Handy–Bessis bounds for a superconducting island with Josephson energy 10 sin φ + 2 cos 2φ − 6 sin 2φ + 3 sin 3φ

A superconducting island has H = 4n² + V in units of its charging energy e²/2C, with V = 10 sin φ + 2 cos 2φ − 6 sin 2φ + 3 sin 3φ. The phase φ has period 2π, and n = −i d/dφ counts Cooper pairs, with no cut-off. V has a local minimum of −15.4 at φ ≈ −2.26; a local minimum of 2.40 at φ ≈ 1.13; a local maximum of 3.82 at φ ≈ 0.473; a local maximum of 15.3 at φ ≈ 2.42. Bound the lowest level, E₀.

Bounds, including derived ones, are rounded outwards (lower ones down, upper ones up). Widths come from the printed numbers.

The lowest state has no node, so cₜ = ∫ψ cos tφ dφ and sₜ = ∫ψ sin tφ dφ are the moments of a positive measure. For a test function h, (H − E)h = R with
  R = −4h″ + (10 sin φ + 2 cos 2φ − 6 sin 2φ + 3 sin 3φ − E)h.
At E = E₀, ∫Rψ dφ = 0. Taking h = cos tφ and sin tφ gives
  cₜ₊₂ + [4t² − E]cₜ + cₜ₋₂ + 1.5sₜ₊₃ − 3sₜ₊₂ + 5sₜ₊₁ − 5sₜ₋₁ + 3sₜ₋₂ − 1.5sₜ₋₃ = 0
  −1.5cₜ₊₃ + 3cₜ₊₂ − 5cₜ₊₁ + 5cₜ₋₁ − 3cₜ₋₂ + 1.5cₜ₋₃ + sₜ₊₂ + [4t² − E]sₜ + sₜ₋₂ = 0
With c₀ = 1, in terms of E, c₁, s₁, c₂, s₂ and c₃,
  s₃ = (E − 10s₁ − 2c₂ + 6s₂)/3
  c₄ = (30 + 2E − 18c₁ − 2s₁ − 6Es₁ − 25c₂ + 12s₂ + 18c₃)/9
  s₄ = (2E − 10c₁ + 2Ec₁ − 14s₁ − 4c₂ − s₂ − 2c₃)/3
  c₅ = (42 + 8E − 17c₁ + 4Ec₁ − 32s₁ − 12Es₁ − 58c₂ + 118s₂ − 6Es₂ + 2c₃)/9
  s₅ = (−78 + 2E − 144c₁ + 36Ec₁ + 115s₁ + 12Es₁ − 250c₂ + 18Ec₂ − 222s₂ − 72c₃)/27

Their Toeplitz matrix must be positive. Where that fails, some h has R > 0, which the integral above forbids at E₀. At E = −9.4,
  h = 28.2 − 2 cos φ + 5 sin φ − 10 cos 2φ + 8 sin 2φ + cos 3φ − 3 sin 3φ
  h″ = 2 cos φ − 5 sin φ + 40 cos 2φ − 32 sin 2φ − 9 cos 3φ + 27 sin 3φ
  R = 251.58 + 18.2 cos φ + 385 sin φ − 230.1 cos 2φ + 16 sin 2φ + 18.4 cos 3φ − 90.6 sin 3φ + 21.5 cos 4φ + 40 sin 4φ − 20 cos 5φ − 21 sin 5φ + 4.5 cos 6φ + 1.5 sin 6φ
R is positive, with minimum 1.8 at φ ≈ −2.23. As h > 0 too, the local energy E + R/h exceeds E, and E₀ > −9.4 (Barta).
At E = −5,
  h = −2 + 5 cos φ + 11 sin φ + 3 cos 2φ − 2 sin 2φ − cos 3φ + sin 3φ
  h″ = −5 cos φ − 11 sin φ − 12 cos 2φ + 8 sin 2φ + 9 cos 3φ − 9 sin 3φ
  R = 55.5 + 40.5 sin φ + 25.5 cos 2φ + 7.5 sin 2φ + 7 cos 3φ + 46 sin 3φ − 24.5 cos 4φ − 8.5 sin 4φ + 5 cos 5φ + 8.5 sin 5φ − 1.5 cos 6φ − 1.5 sin 6φ
R is positive, with minimum 1.5 at φ ≈ −1.43. Here h changes sign at φ ≈ −0.446 and 2.96. Kept only where h < 0, so that hR < 0, the test function is a trial state of energy below E, so E₀ < −5.
The table has the best bounds found as more moments are used, each with an exactly checked h. Diagonalization guides the search for E. The interval's width is relative to the first excitation energy, E₁ − E₀ ≈ 10.1.

moments up to | matrix size | E₀ | width | seconds
harmonic 4 | 5 | [−13.7, 2.5] | 1.6 | 0.04
harmonic 6 | 7 | [−9.0, −5.8] | 0.32 | 0.04
harmonic 8 | 9 | [−7.83, −7.55] | 0.028 | 0.06
harmonic 10 | 11 | [−7.702, −7.685] | 0.0017 | 0.09
harmonic 12 | 13 | [−7.69403, −7.69340] | 6.2×10⁻⁵ | 0.1
harmonic 14 | 15 | [−7.693727, −7.693709] | 1.8×10⁻⁶ | 0.2
harmonic 16 | 17 | [−7.6937184, −7.6937179] | 5.0×10⁻⁸ | 0.2

E₀ is concave in the coefficient of sin 2φ in V, with slope ⟨sin 2φ⟩. The same method gives E₀ ≥ −7.826147 at −6.3 and E₀ ≥ −7.565404 at −5.7. The chords to E₀ ≤ −7.6937179 at −6 put ⟨sin 2φ⟩ in [0.427, 0.442], and diagonalization gives 0.435.

Perturbation theory about the free island multiplies its lowest state by 1 + h₁ + h₂ + …, with
  h₁ = (−60 sin φ − 3 cos 2φ + 9 sin 2φ − 2 sin 3φ)/24
Its partial sums, of the terms as rounded, compare with the best bounds on E₀ as follows.

order | energy term | sum | (sum − nearer bound)/(E₁ − E₀)
0 and 1 | 0 | 0 | 0.76
2 | −111/8 ≈ −13.88 | −13.88 | −0.61
3 | −95/24 ≈ −3.96 | −17.84 | −1.0
4 | ≈ 26.76 | 8.92 | 1.6
5 | ≈ 33.64 | 42.56 | 5.0
6 | ≈ −102.48 | −59.92 | −5.2

Let E* be the lowest level for V = 10 sin φ + cos 2φ − 6 sin 2φ + 3 sin 3φ. With test functions h,
  R = −4h″ + (10 sin φ + cos 2φ − 6 sin 2φ + 3 sin 3φ − E)h
  0.5cₜ₊₂ + [4t² − E]cₜ + 0.5cₜ₋₂ + 1.5sₜ₊₃ − 3sₜ₊₂ + 5sₜ₊₁ − 5sₜ₋₁ + 3sₜ₋₂ − 1.5sₜ₋₃ = 0
  −1.5cₜ₊₃ + 3cₜ₊₂ − 5cₜ₊₁ + 5cₜ₋₁ − 3cₜ₋₂ + 1.5cₜ₋₃ + 0.5sₜ₊₂ + [4t² − E]sₜ + 0.5sₜ₋₂ = 0
  s₃ = (E − 10s₁ − c₂ + 6s₂)/3
  c₄ = (30 + E − 18c₁ + 11s₁ − 6Es₁ − 22c₂ + 6s₂ + 18c₃)/9
  s₄ = (2E − 9c₁ + 2Ec₁ − 14s₁ − 2c₂ − s₂ − c₃)/3
At E = −9,
  h = 28.9 − 4 cos φ + 5 sin φ − 10 cos 2φ + 8 sin 2φ + cos 3φ − 4 sin 3φ
  h″ = 4 cos φ − 5 sin φ + 40 cos 2φ − 32 sin 2φ − 9 cos 3φ + 36 sin 3φ
  R = 250.1 − 4.5 cos φ + 399.5 sin φ − 258.6 cos 2φ − 4.4 sin 2φ + 18 cos 3φ − 128.8 sin 3φ + 31.5 cos 4φ + 33 sin 4φ − 23.5 cos 5φ − 20 sin 5φ + 6 cos 6φ + 1.5 sin 6φ
R is positive, with minimum 0.99 at φ ≈ −2.23. Also h > 0, so E* > −9.
At E = −5,
  h = −4 + 4 cos φ + 11 sin φ + 2.4 cos 2φ − 3 sin 2φ − cos 3φ + sin 3φ
  h″ = −4 cos φ − 11 sin φ − 9.6 cos 2φ + 12 sin 2φ + 9 cos 3φ − 9 sin 3φ
  R = 46.7 − 18 cos φ + 30.6 sin φ + 12.9 cos 2φ − 8 sin 2φ + 9 cos 3φ + 34.5 sin 3φ − 29.3 cos 4φ − 7.7 sin 4φ + 7 cos 5φ + 7.1 sin 5φ − 1.5 cos 6φ − 1.5 sin 6φ
R is positive, with minimum 1.1 at φ ≈ −2.89. Here h changes sign at φ ≈ −0.168 and 2.88, so E* < −5.
Moments up to harmonic 16 put E* in [−7.4409410, −7.4409404], and E* − E₀ in [0.2527769, 0.2527780].